Jaynes–Cummings–Hubbard model on the chain at filling 1/2

Each site of the infinite chain holds any number of photons a, and one two-level atom with lowering operator σ, so that n = a†a + σ†σ counts excitations. A site has 2 neighbours.
H = −Σ_⟨ij⟩ K_ij + Σ u_i, with K_ij = a_i†a_j + h.c. and u = −5σ†σ − 10(a†σ + σ†a).
Bound e, the lowest energy per site at mean density ⟨n⟩ = 1/2.

Bounds and percentage ranges are rounded outwards (lower ends down, upper ends up). Gaps and other percentages come from the printed numbers.

Anderson's bound writes H as a sum of overlapping cluster Hamiltonians h, each at least its lowest level. A chemical potential handles the density: replacing u by v = u + 12.5n shifts e by 6.25. Each h conserves N = Σ n, so small N can be diagonalized (levels at or near the minimum are rounded down, to certified floors). For the tail of large N, h is bounded by a sum of one-site floors, since ±K_ij ≤ n_i + n_j, and a tangent to the lower polariton, −5/2 − √(25/4 + 100n), gives u ≥ −196/23 − (100/23)n.
A bond has h = −K₁₂ + ½(v₁ + v₂). On |σ, σ⟩, |a, σ⟩, |a, a⟩, |aσ, 0⟩, |a², 0⟩ (symmetrized) it is [15/2, −5√2, 0, 0, 0; −5√2, 10, −5√2, −1, 0; 0, −5√2, 25/2, 0, −2; 0, −1, 0, 10, −5√2; 0, 0, −2, −5√2, 25/2]. For N = 0…2 the lowest levels are 0, −0.55594, −0.5372. For whole n the floor is (283/92)n − 98/23 ≥ 3n − 98/23 on each end, so h ≥ 3N − 196/23, which is at least 0.47826 from N = 3 on. So e ≥ −6.25 − 0.55594 ≥ −6.8060.

Trial states bound e from above. The best Gutzwiller product of one-site states that was found has probabilities P(0), P(1), … ≈ 0.505, 0.491, 0.004, <0.001, … with |⟨a⟩| = 0.37 and |⟨σ⟩| = 0.41. From its unrounded amplitudes, on-site energy −6.3571 and hopping −0.277 give e ≤ −6.6341. Products of clusters of 2 sites, holding 1/2 of the bonds, give −6.6538. Matrix-product states of bond dimension 2, 4, 8 and 12 give −6.6800, −6.6849, −6.6856 and −6.6857.

In the table, a cluster's bonds first have equal weights within a class, each with its share of its ends. Then each u, n and bond gets its own weight. The chemical potential is optimized for every entry. Sectors up to the listed N are certified one by one, on symmetric states, which hold the lowest level by Perron–Frobenius. A star is all the bonds at one site. An asterisk means that the tail's floor is reached, so a higher N could do better. Gaps from the reweighted bounds to −6.6857 are relative to T = 0.324, the size of the hopping energy in the matrix-product state.
clusters | sites | N ≤ | states in the largest sector | e ≥ (equal) | e ≥ (reweighted) | gap | seconds
bonds | 2 | 18 | 37 | −6.8060 | −6.8060 | 37% | 0.05
stars | 3 | 5 | 56 | −6.7155 | −6.7154 | 9.2% | 0.1
4 consecutive sites | 4 | 9 | 996 | −6.7230 | −6.7143 | 8.8% | 0.7
5 consecutive sites | 5 | 15 | 34614 | −6.7034 | −6.6990 | 4.1% | 8
6 consecutive sites | 6 | 13 | 104910 | −6.7072 | −6.6999* | 4.4% | 44
7 consecutive sites | 7 | 12 | 298609 | −7.1082* | −6.6952* | 2.9% | 120

For the 7 consecutive sites, leaving the weights of n, of u or of the bonds unoptimized gives −6.6980, −6.6988 or −6.6986. With all weights free, also making equivalent sites agree on every P(n) up to n = 4 gives −6.6933. Thus −6.6933 ≤ e ≤ −6.6857, and the Gutzwiller bound is too high by 15% to 19% of T.

With the hopping scaled by s, using reweighted 4 consecutive sites:
s | e ≥ | Gutzwiller e ≤
1/4 | −6.4736 | −6.4535
1/2 | −6.5485 | −6.5080
3/4 | −6.6288 | −6.5680
5/4 | −6.8052 (limited by the tail) | −6.7067
3/2 | −6.9011 | −6.7863
2 | −7.1083 | −6.9673
As e is concave in s, the true hopping energy at s = 1 is at least (−7.1083 + 6.6857)/1 = −0.4226 and at most (−6.6857 + 6.4736)/0.75 = −0.2828.